The saturation field of the spin-(2, 1) Heisenberg bond-alternating chain with biquadratic exchange

Each cell n ∈ ℤ has spins aₙ and bₙ of lengths 2 and 1 (ħ = 1), and

H = H₀ − h Sᶻ_total, with H₀ = Σₙ [aₙ·bₙ + 0.5 bₙ·aₙ₊₁ − 0.2 (aₙ·bₙ)² − 0.1 (bₙ·aₙ₊₁)²].

Bracket h_sat, the least h at which the polarized state is a ground state.

Bounds and percentage ranges are rounded outwards (lower ends down, upper ends up). Excesses come from the printed numbers.

The polarized state has ⟨H₀⟩ = 2 + 0.5 × 2 − 0.2 × 4 − 0.1 × 4 = 1.8 per cell. A magnon (one spin lowered by a step) of momentum k costs an eigenvalue of h + T, where the Hermitian matrix T has

T_aa = −1.2, T_bb = −2.4, T_ab = √2 (0.8 + 0.4 e^(−ik)).

With u = cos k, det(h + T) = h² − 3.6h − 1.28u + 1.28. This is h(h − 3.6) at k = 0 and h² − 3.6h + 2.56 at k = π. Over all k, the largest root in h occurs at k = 0. Below it a magnon lowers the energy, so h_sat ≥ h₁ = 3.6, where det(h + T) = −1.28(u − 1).

N magnons that change H₀ by E prove h_sat ≥ −E/N. A site named twice is lowered twice. On Bloch sums of the magnon pairs a₁a₁, a₁b₁, b₁b₁ and b₁a₂ with momentum 0, H₀ changes by [[−2.7, √3, −0.3√6, 0.5√3], [√3, −3.4, 1.4√2, 0], [−0.3√6, 1.4√2, −6.6, 0.7√2], [0.5√3, 0, 0.7√2, −3.5]], with lowest level at most −8.1931, so h_sat ≥ 4.0965, above h₁. Each row below limits the span from the first magnon to the last, in sites ordered a₁, b₁, a₂, …, which cramps the larger N.

N | greatest span | states | momentum | mean span | h_sat ≥ | above h₁?
2 | 48 | 98 | 0 | 0.4 | 4.1764 | yes
3 | 24 | 649 | 0 | 4.4 | 3.9984 | yes
4 | 12 | 885 | 0 | 6.9 | 4.1616 | yes
5 | 8 | 872 | 0 | 5.7 | 4.0265 | yes
6 | 6 | 662 | 0 | 4.5 | 3.9647 | yes

The two magnons favour b₁b₁ (59%), a₁b₁ (19%) and b₁a₂ (7.7%), with the rest spread over other configurations.

From above, H is the sum of the translates of

K = a₂·b₂ + (1/2) b₁·a₂ − (1/5) (a₂·b₂)² − (1/10) (b₁·a₂)² − h[aᶻ₂ + (1/2) (bᶻ₁ + bᶻ₂)],

whose polarized state lies below all its states with 1, 2, 3 and 4 magnons beyond h ≈ 4.149, 5.329, 4.274 and 3.859 respectively (no larger number needs more than the highest of these), so h_sat ≤ 5.329. Longer runs of sites, and added terms that cancel between translates, give these upper bounds:

best cluster tried of each length | equal shares | best terms added | excess over 4.1764 | time
b₁a₂b₂ | 5.329 | 4.295 | 2.8% | 0.05 s
a₁…b₂ | 5.255 | 4.238 | 1.5% | 0.2 s
b₁…b₃ | 5.706 | 4.197 | 0.49% | 0.5 s

So 4.1764 ≤ h_sat ≤ 4.197, which exceeds h₁ by 16.0 to 16.6%. The lower bound comes from the row with N = 2 and greatest span 48, and the upper from the row b₁…b₃, by separate certificates that are not printed.

With coupling g on (bₙ·aₙ₊₁)², and 2, 3 and 4 magnons kept within spans of only 32, 16 and 10 sites, which can understate or hide their binding:

g | h₁ | reached at | from 2 to 4 magnons | best upper bound on b₁…b₃
−0.05 | 3.75 | k = 0 | 4.1277 (N = 2) | 4.1542
−0.15 | 3.45 | k = 0 | 4.2372 (N = 2) | 4.2527
−0.2 | 3.3 | k = 0 | 4.3071 (N = 2) | 4.3192
−0.3 | 3 | k = 0 | 4.4669 (N = 2) | 4.4747
−0.4 | 2.7 | k = 0 | 4.6463 (N = 2) | 4.6512